Gap of a frustration-free condensate with 4 modes

N bosons with annihilators a, b, c, d have the Hamiltonian H/N, where H = B₁†B₁ + 2B₂†B₂ + B₃†B₃ + B₄†B₄ + 2B₅†B₅ + B₆†B₆ and
B₁ = 4a² − d²
B₂ = 2ab − d²
B₃ = 2ac − bc
B₄ = 2ad − bc
B₅ = 2ad − cd
B₆ = b² − c²
Bound the least nonzero level Δ as N → ∞.

All bounds are rounded outwards (lower ones down, upper ones up). The percentage width comes from the printed bounds.

H is a sum of positive terms hᵢⱼ, one for each pair of particles. On monomials in the creation operators it acts by differentiation, and is an integer matrix. Two particles: H = [[32,0,−8], [0,8,−8], [−8,−4,6]] on a²,ab,d²; H = [[4,0,−2,0], [0,12,−2,−4], [−2,−2,2,0], [0,−4,0,2]] on ac,ad,bc,cd; H = [[2,−2], [−2,2]] on b²,c²; and H = 0 on any other pair. So a pair term has norm at most 34.358.

Upper bounds. A condensate φ on which every B vanishes has zero energy. Move one boson to an eigenvector of the weighted sum of ∇B∇Bᵀ/|φ|². That state is an eigenstate of H/N up to an error of order 1/√N, so each nonzero eigenvalue x is at least Δ. For example, by amplitudes a:b:c:d,
1:2:2:2 has [[160,0,−24,−56], [0,32,−12,−20], [−24,−12,28,−4], [−56,−20,−4,52]]/13, x(169x³ − 3536x² + 17664x − 25472) = 0, so Δ ≤ 2.814.

Lower bounds. H² sums products of pair terms that coincide (≥ 0), share one particle (T) or are disjoint (R ≥ 0). If T + tR ≥ κH for n particles and some fixed t, averaging over the n-subsets of N particles gives T + tR(n − 3)/(N − 3) ≥ κH(N − 2)/(n − 2). For large N the left side is at most H², so Δ ≥ κ/(n − 2).

Lower bounds on Δ as n grows. Knabe's version uses only the n-particle gap ε and the pair term's norm, and the other columns are κ/(n − 2):
n | largest matrix | gap ε of H ≥ | Knabe (ε − 34.358)/(n − 2) | t = 0 | t = 1 | t = 100 | seconds
3 | 20 | 0.7081 | none | fails (≈ −16) | fails (≈ −16) | fails (≈ −16) | 0.02
4 | 35 | 2.168 | none | fails (≈ −6.9) | fails (≈ −5.4) | fails (≈ −0.37) | 0.02
5 | 56 | 4.842 | none | fails (≈ −4.3) | fails (≈ −2.5) | 2.724 | 0.03
7 | 120 | 12.51 | none | fails (≈ −1.9) | 0.559 | 2.781 | 0.05
10 | 286 | 23.06 | none | fails (≈ −0.50) | 1.53 | 2.796 | 0.3

So 2.796 ≤ Δ ≤ 2.814, a width of 0.64% of the upper bound. A worst state (uncertified) at n = 10, t = 100 has mean composition 7:29:35:29%, against 8:31:31:31% (100% in all before rounding) for the best condensate above.